Two unequal rooms joined by two doors

The hard box 0 < x < 14, 0 < y < 9 has a thin hard wall at x = 10, open for 0 < y < 3 and 5 < y < 8. Bound the lowest levels of the continuum −∇².

Bounds, including those on the lowest level's shift, are rounded outwards (lower ones down, upper ones up). Gaps, percentages and the shift come from the printed numbers.

Without the wall, the first levels are 277π²/15876 = 0.1722 and 130π²/3969 = 0.3233. With the doors shut, the first is 181π²/8100 = 0.22054301. At energy E, the mode sin qy with q = mπ/9 has κ = √(q² − E), and with unit value at the wall and zero at both ends, its slope drops there by D = κ(coth 10κ + coth 4κ).

Weinstein's method lowers the levels by relaxing ψ = 0 on the wall to the single condition ∫gψ dy = 0. Take g = 9 on (3, 3.25), 4 on (3.25, 4.75), 12 on (4.75, 5), 7 on (8, 8.25) and 1 on (8.25, 9), so that G = ∫g sin qy dy = [9 cos(3q) − 5 cos(13q/4) + 8 cos(19q/4) − 12 cos(5q) + 7 cos(8q) − 6 cos(33q/4) − cos(9q)]/q. At E = 0.212:

m | κ | D | G | G²/D ≤
1 | 0.300255i | −2.0291 | 11.4338 | −64.42
2 | 0.5248 | 1.066 | 1.831 | 3.15
3 | 0.9405 | 1.882 | −6.071 | 19.59
4 | 1.318 | 2.636 | −5.795 | 12.74
5 | 1.6835 | 3.367 | 5.7206 | 9.72
6 | 2.043 | 4.086 | −0.362 | 0.04
7 | 2.3997 | 4.799 | 1.251 | 0.33
8 | 2.7543 | 5.509 | −0.120 | 0.01
9 | 3.1077 | 6.215 | 1.476 | 0.36
10 | 3.460 | 6.920 | −4.531 | 2.97

The later terms add at most 9.24, for a total of at most −6.27. A negative total means that the constraint removes the one level below E, so λ₁ ≥ 0.212. From above, let ψ solve −∇²ψ = Eψ in each room. Across the doors it is piecewise linear, with 0 at the ends and 4 at 1.5, 4 at 2.5, 5 at 5.5, 6 at 6.5 and 4 at 7.5. Its transform is F = [8/3 sin(3q/2) + 8 sin(5q/2) − 8 sin(3q) − 10 sin(5q) + 9 sin(11q/2) + 3 sin(13q/2) + 6 sin(15q/2) − 8 sin(8q)]/q². At E = 0.214:

m | κ | D | F | F²D ≤
1 | 0.303567i | −2.742 | 13.990 | −536.6
2 | 0.5229 | 1.062 | −4.336 | 20.0
3 | 0.9395 | 1.880 | 10.394 | 203.2
4 | 1.3174 | 2.635 | 6.486 | 110.9
5 | 1.683 | 3.366 | −4.906 | 81.1
6 | 2.0427 | 4.085 | 0.790 | 2.6
7 | 2.3993 | 4.799 | −1.340 | 8.7
8 | 2.754 | 5.508 | −0.623 | 2.2
9 | 3.1073 | 6.215 | −0.675 | 2.9
10 | 3.460 | 6.920 | 1.906 | 25.2

The later terms add at most 61.9, for a total of at most −17.9. This has the sign of ∫|∇ψ|² − Eψ², so λ₁ ≤ 0.214. With several functions of each kind the sums become matrices, whose negative eigenvalues count the levels. The first row below starts afresh, with a constant g on each piece of wall and a single hat function in each door, and later rows subdivide these, most finely near the wall's tips.

functions g, ψ | λ₁ | λ₂ | λ₃ | λ₄ | λ₁'s gap/shift | time
2, 2 | 0.2118 to 0.2155 | 0.458 to 0.488 | 0.551 to 0.573 | 0.625 to 0.657 | 50% | 0.2 s
9, 8 | 0.21276 to 0.21346 | 0.4678 to 0.4731 | 0.5652 to 0.5674 | 0.6327 to 0.6383 | 9.4% | 0.2 s
16, 18 | 0.21299 to 0.21317 | 0.4696 to 0.4710 | 0.5659 to 0.5666 | 0.6345 to 0.6359 | 2.4% | 0.2 s
33, 38 | 0.213063 to 0.213079 | 0.4701 to 0.4703 | 0.5661 to 0.5663 | 0.6350 to 0.6352 | 0.21% | 0.4 s

The shift of λ₁ from the shut room is 0.007464 to 0.007481, and the table divides by the first. That is 15% of what removing the wall would give, with 67% of it open.